Ground-state phase diagram of the hard-core lattice gas on the simple cubic lattice

The infinite simple cubic lattice consists of the integer points (x, y, z), with metric R² = x² + y² + z². Each site has an occupation n = 0 or 1, and H = Σ V nᵢnⱼ − Σ μ nᵢ, counting each pair once, with couplings labelled by symmetry class. No two particles may form a pair of class 1 or 2.

class | R² | example | pairs per site
1 | 1 | (0,0,0) to (1,0,0) | 3
2 | 2 | (0,0,0) to (1,1,0) | 6
3 | 3 | (0,0,0) to (1,1,1) | 4
5 | 5 | (0,0,0) to (2,1,0) | 12
6 | 6 | (0,0,0) to (2,1,1) | 12

Bound the ground-state energy per site, E₀, for all real V₃, V₅, V₆ and μ.

With spatial averages θ = ⟨n⟩ and P = ⟨nᵢnⱼ⟩, the energy per site is E = −μθ + 4V₃P₃ + 12V₅P₅ + 12V₆P₆. An inequality that holds in every state of a small cluster can be averaged over all the cluster's symmetry images. That makes it a linear constraint on these moments in any configuration, periodic or not. Below, a, b, c, … are the values on a cluster's sites, in order, and brackets give the classes of their pairs.

On the 5-site cluster a (−1,−1,−1), b (0,0,0), c (1,0,0), d (0,1,0), e (0,0,1) [bc, bd, be, cd, ce, de excluded; ab in class 3; ac, ad, ae in 6], the integer N = b+c+d+e−a has ⟨N⟩ = 3θ and ⟨N²⟩ = 5θ − 2P₃ − 6P₆, so N(N−1) ≥ 0 gives L₁ = θ − P₃ − 3P₆ ≥ 0.
On the cube a (0,0,0), b (1,0,0), c (0,1,0), d (1,1,0), e (0,0,1), f (1,0,1), g (0,1,1), k (1,1,1) [ab, ac, ad, ae, af, ag, bc, bd, be, bf, bk, cd, ce, cg, ck, df, dg, dk, ef, eg, ek, fg, fk, gk excluded; ak, bg, cf, de in 3], N = a+b+c+d+e+f+g+k has ⟨N⟩ = 8θ and ⟨N²⟩ = 8θ + 8P₃, so (N−1)(N−2) ≥ 0 gives L₂ = 1 − 8θ + 4P₃ ≥ 0.
On a (0,0,0), b (2,0,0), c (0,1,0), d (1,1,0), e (2,1,0), f (1,2,0), g (0,0,1), k (1,0,1), l (2,0,1), m (0,1,1), o (2,1,1), p (1,2,1), r (1,0,2), s (1,1,2), add these lines, whose means follow the arrows:
  2(c + e + f + g + l + r) → 12θ
  −(fm + fo + mr + or) − 2(ck + dg + dl + ek) → −12P₃
  −(af + ar + bf + br) − 2(ae + al + bc + bg + co + cs + dr + em + es + fk + fs + go + gp + lm + lp + pr) → −36P₅
  2(ap + as + bp + bs) − (cr + er + fg + fl) − 2(cl + eg) → 0, in class 6
Over 134 allowed states the least sum is 0, so L₃ = θ − P₃ − 3P₅ ≥ 0.
On a (0,−1,−1), b (0,0,−1), c (1,0,−1), d (1,1,−1), e (0,−1,0), f (1,−1,0), g (−1,0,0), k (0,0,0), l (1,0,0), m (2,0,0), o (0,1,0), p (1,1,0), r (1,−1,1), s (0,0,1), t (1,0,1), u (0,1,1), add:
  a + d + r + u → 4θ
  ag + dm + gu + mr − (al + dk + kr + lu) → 0, in class 3
  −(ad + ar + du + ru) → −4P₅
  −(am + ap + at + br + cu + de + dg + ds + fu + gr + mu + or) → −12P₆
Over 182 allowed states the least sum is 0, so L₄ = θ − P₅ − 3P₆ ≥ 0.
On a (0,0,−2), b (0,−1,−1), c (−1,0,−1), d (0,0,−1), e (1,0,−1), f (0,1,−1), g (0,−2,0), k (−1,−1,0), l (0,−1,0), m (1,−1,0), o (−2,0,0), p (−1,0,0), r (0,0,0), s (1,0,0), t (2,0,0), u (−1,1,0), v (0,1,0), w (1,1,0), β (0,2,0), γ (0,−1,1), ζ (−1,0,1), η (0,0,1), κ (1,0,1), ξ (0,1,1), π (0,0,2), add:
  2(a + g + o + t + β + π) + b + c + e + f + k + m + u + w + γ + ζ + κ + ξ → 24θ
  −(bv + bη + cs + cη + dγ + dζ + dκ + dξ + ep + eη + fl + fη + ks + kv + lu + lw + lξ + mp + mv + pw + pκ + su + sζ + vγ) − 2(al + ap + as + av + dg + do + dt + dβ + gp + gs + gη + lo + lt + lπ + ov + oη + pβ + pπ + sβ + sπ + tv + tη + vπ + βη) → −72P₅
  −(bu + bw + bζ + bκ + cm + cw + cγ + cξ + ek + eu + eγ + eξ + fk + fm + fζ + fκ + kκ + kξ + mζ + mξ + uγ + uκ + wγ + wζ) → −24P₆
  4(dη + lv + ps) − 2(ar + gr + or + rt + rβ + rπ) → 0, in a further class 4, with R² = 4
  ag + ao + at + aβ + go + gt + gπ + oβ + oπ + tβ + tπ + βπ − 2(bξ + cκ + eζ + fγ + kw + mu) → 0, in a further class 7, with R² = 8
Over 1,723 allowed states the least sum is 0, so L₅ = θ − 3P₅ − P₆ ≥ 0.

These, with the obvious P₃ ≥ 0, P₅ ≥ 0 and P₆ ≥ 0, enclose a polytope with 7 vertices. As E is linear, its least value at a vertex bounds E₀ from below.

vertex | k with Lₖ = 0 | θ | P₃ | P₅ | P₆ | E
I | 1, 3, 4, 5 | 0 | 0 | 0 | 0 | 0
II | 1, 2, 3 | 1/4 | 1/4 | 0 | 0 | (4V₃ − μ)/4
III | 1, 2, 3, 4, 5 | 1/7 | 1/28 | 1/28 | 1/28 | (V₃ + 3V₅ + 3V₆ − μ)/7
IV | 2, 3, 5 | 1/8 | 0 | 1/24 | 0 | (4V₅ − μ)/8
V | 1, 2, 4 | 1/8 | 0 | 0 | 1/24 | (4V₆ − μ)/8
VI | 2 | 1/8 | 0 | 0 | 0 | −μ/8
VII | 2, 4, 5 | 1/8 | 0 | 1/32 | 1/32 | (3V₅ + 3V₆ − μ)/8

Periodic structures realize these:
I: the empty lattice.
II: particles only at (0,0,0), with periods (1,1,1), (1,−1,1), (−1,1,1) (4-site cell, space group Im-3m).
III: particles only where 3x + y + 2z ≡ 0 mod 7 (7-site cell, space group R-3).
IV: particles only at (0,0,0), with periods (2,0,0), (1,2,0), (1,0,2) (8-site cell, space group I4/mmm).
V: particles only at (0,0,0), with periods (2,0,0), (0,2,0), (1,1,2) (8-site cell, space group I4/mmm).
VI: particles only at (0,0,0), with periods (2,0,0), (0,2,0), (0,0,2) (8-site cell, space group Pm-3m).
VII: particles only at (0,0,0), (1,2,0), (3,2,0), (2,0,1), (0,1,2), (2,2,2), (0,3,2), (2,0,3), with periods (4,0,0), (0,4,0), (0,0,4) (64-site cell, space group Pm-3n).

As all 7 are realized, the bound is always exact. A realized vertex is a ground state wherever no adjacent vertex (in brackets) is lower, for example:
V: μ ≥ 4V₆ (I), 8V₃ ≥ 4V₆ + μ (II), 8V₃ + 24V₅ ≥ 4V₆ + μ (III), V₆ ≤ 0 (VI), 3V₅ ≥ V₆ (VII).
VI: μ ≥ 0 (I), 8V₃ ≥ μ (II), V₅ ≥ 0 (IV), V₆ ≥ 0 (V).
VII: μ ≥ 3V₅ + 3V₆ (I), 8V₃ + 3V₅ + 3V₆ ≥ μ (III), V₅ ≥ 3V₆ (IV), V₆ ≥ 3V₅ (V).

The last table starts from the box in which each moment has its own range, and admits the Lₖ by cluster size. It counts the region's vertices and those that a structure realizes. The searches whose results were kept took 0.5 s, with candidate clusters and inequalities already listed.

inequalities | vertices | realized | relative volume
none | 16 | 1 | 229000
up to 5 sites | 8 | 1 | 12700
up to 8 sites | 8 | 4 | 49.8
up to 14 sites | 6 | 5 | 1.04
up to 16 sites | 7 | 6 | 1.01
up to 25 sites | 7 | 7 | 1.00